Saturation field of competing exchange on a modulated simple cubic lattice, J = (−1, 0.4, 0.8)

Spins 1/2 sit on an infinite simple cubic lattice with a periodic pattern of couplings. Its 3D cell has four sites (A1 to A3, B), and B(1,1,1) is B shifted by (1,1,1) cells. Each cell's twelve bonds form three symmetry classes:
class 1, J₁ = −1: A1–B(1,1,1), A2–B, A3–B (making three-arm stars)
class 2, J₂ = 0.4: A1–B(1,0,0), A2–B(1,1,0), A3–B(1,0,1) (making three-arm stars)
class 3, J₃ = 0.8: A1–A2, A1–A2(1,0,1), A1–A3, A1–A3(1,1,0), A2–A3(0,1,0), A2–A3(0,0,−1) (making a connected net)
H = Σ J Sᵢ·Sⱼ − h Σ Sᶻᵢ counts each bond once, with ħ = 1. Bound h*, the least h at which the fully polarized state is a ground state.

Bounds are rounded outwards (lower ones down, upper ones up). Gaps come from the printed bounds.

Let p₁, p₂, p₃ average the singlet projector Π = 1/4 − S·S by class, and n average ν = 1/2 − Sᶻ. A cell's energy exceeds the polarized state's by 3p₁ − 1.2 p₂ − 4.8 p₃ + 4hn. Since 0 ≤ Πᵢⱼ ≤ νᵢ + νⱼ, and the antiferromagnetic couplings sum to 3.6 at A1 and 1.2 at B, h* ≤ 3.6.

Give a magnon, or one flipped spin, the amplitudes u = −4, 4, 4, 1 on A1, A2, A3, B, changing sign with each step along the first, second or third axis. A bond's Π is then (Δu)²/2, and by class Σ(Δu)² is 3 × 3² = 27, 3 × 3² = 27 and 6 × 8² = 384. So h* ≥ (−27 + 0.4 × 27 + 0.8 × 384)/(2 × 49) = 291/98 > 2.969.

A search for compact bound states of two, three or four magnons found none that beats one magnon.

Spread the coefficients of 3p₁ − 1.2 p₂ − 4.8 p₃ + 4hn over a cluster to make an operator W, perhaps with added terms whose weights cancel over equivalent places. If W ≥ 0, then summing its symmetry copies shows that no state lies below the polarized one, so h* ≤ h. Here is one of 12 clusters tried with tuned weights, the best trade-off of bound and simplicity in its size range:
I, A1 with three of its six neighbours and two further sites: A1, B(1,0,0), A2(1,0,1), A3(1,1,0), A2(1,0,0), A3(1,0,0)
The table has the best h at which a search by Newton's method certified each, to 0.001, with the number of free weights in brackets.
cluster | sites | equal weights | tuned weights | added pair terms | added three-site terms | gap relative to 2.969 | seconds
I | 6 | 4.122 | 2.970 (3) | 2.970 (5) | none free | 0.034% | 0.6

At h = 2.98, number the sites of I from 1 to 6 and share out these weights evenly:
Π, class 1, total 3: 3 over 2–5, 2–6
Π, class 2, total −1.2: −1.2 over 1–2
Π, class 3, total −4.8: −1.4 over 1–3, 1–4; −3.4 over 3–6, 4–5
ν, A sites, total 8.94: 1.84 over 1; 4.8 over 3, 4; 2.3 over 5, 6
ν, B sites, total 2.98: 2.98 over 2
With 1 to 6 flipped spins, W's lowest levels are 0.0054, 0.26, 1.1, 4.0, 7.8, 12. Interval Cholesky factorization proves W ≥ 0.0054 outside the polarized state, where it vanishes, so h* ≤ 2.98. The table's 2.970 comes from a separate certificate at that h, with the weights tuned to seven decimals.

The best upper bound is the table's entry for I with tuned weights, whose certificate isn't printed. So 2.969 ≤ h* ≤ 2.970. The two sides are only 0.001 apart.